Octupole sum rules for the m = 1 state of planar hydrogen, and the bounds that they give

In atomic units and the continuum, H = −½∇² − 1/r in the plane, and ψ is its nodeless state with m = 1, of energy E = −2/9. The operator W = (x + iy)³ raises its angular momentum by 3. Let w be the weights of the normalized Wψ on the levels of H, continuum included, and ω their energies above E, in units of 2|E|. From the sums t_k = Σw/ωᵏ, bound the weight C in the continuum; and the weight w₁ of the lowest line. Bounds are rounded outwards. Widths are taken from the printed bounds; other table entries, intermediate steps and diagnostics use unrounded values.

With s = 2r/3, the reduced radial function of Wψ is g = s^(9/2) e⁻ˢ, with the moments ⟨s⁻²⟩ = 1/18, ⟨s⁻¹⟩ = 2/9, ⟨s⟩ = 5, ⟨s²⟩ = 55/2 and ⟨s³⟩ = 165. In its channel, K = (H − E)/(2|E|) acts as K sʲg = [(j + 3)sʲ⁻¹ − ½j(j + 8)sʲ⁻²]g. Its lowest levels are ω₁ = ½(1 − (1/3)²) = 4/9 and ω₂ = ½(1 − (3/11)²) = 56/121, and the continuum starts at ½. Since Kg = 3g/s, t₋₁ = 2/3 and t₋₂ = 1/2.

Inverse powers stay polynomial (Dalgarno–Lewis). Matching from the top power down gives K⁻¹g = (3/8 + s/4)g, K⁻²g = (21/64 + 7s/32 + s²/20)g and K⁻³g = (999/2560 + 333s/1280 + 57s²/800 + s³/120)g. So t₁ = 3/8 + 5/4 = 13/8, t₂ = ‖K⁻¹g‖²/‖g‖² = 9/64 + 15/16 + 55/32 = 179/64, and likewise t₃ = 2573/512, t₄ = 191167/20480 and t₅ = 14581189/819200. All sums to t₁₈ take 26 ms in exact arithmetic. They are moments in u = 1/ω, which lies between 0 and 9/4. Gauss's rule with k free nodes matches 2k moments, and Radau's, with one more node fixed, matches 2k + 1. If a function's next derivative keeps one sign, so does the error of either.

The continuum is u ≤ 2. Under the weights w, u has mean 13/8 and variance 179/64 − (13/8)² = 5/32. By Cantelli, C ≥ (3/8)²/(5/32 + (3/8)²) = 9/19 ≈ 0.4736. With k = 2, the rule that has a node at 2 puts the rounded weights 0.0099 at 0.1635, 0.4832 at 1.262 and 0.5069 at 2.000. Its weight below 2, without and with that node, encloses C (Chebyshev–Markov–Stieltjes). The width is that node's weight.
k | last sum used | lower | upper | width/C
1 | t₂ | 0.47 | 1.00 | 66%
2 | t₄ | 0.49 | 1.00 | 63%
3 | t₆ | 0.546 | 0.989 | 55%
4 | t₈ | 0.629 | 0.935 | 38%
5 | t₁₀ | 0.670 | 0.911 | 30%
6 | t₁₂ | 0.676 | 0.909 | 29%
The closed-form spectrum gives C = 0.805648 to six digits (uncertified).

Under the weights w, u has mean 13/8 and variance 179/64 − (13/8)² = 5/32. Cantelli's inequality limits the line at u₁ = 9/4 to w₁ ≤ (5/32)/(5/32 + (5/8)²) = 2/7 ≈ 0.2858. Every other state has u ≤ u₂ = 121/56, where u(u − u₂) ≤ 0. So w₁ ≥ (t₂ − u₂t₁)/(u₁(u₁ − u₂)) = (−5/7)/(45/224) = −32/9 ≈ −3.556, which says nothing. Higher rungs use the best p(u)² of degree 2k from above, and u(u − u₂)p(u)² from below.
k | last sum used | lower | upper | width/w₁
1 | t₂ | 0 | 0.286 | 508%
2 | t₄ | 0 | 0.145 | 257%
3 | t₆ | 0 | 0.0964 | 171%
4 | t₈ | 0.0178 | 0.0760 | 103%
5 | t₁₀ | 0.0431 | 0.0662 | 41%
6 | t₁₂ | 0.0515 | 0.0612 | 17%
The closed-form spectrum gives w₁ = 0.0563135 to six digits (uncertified).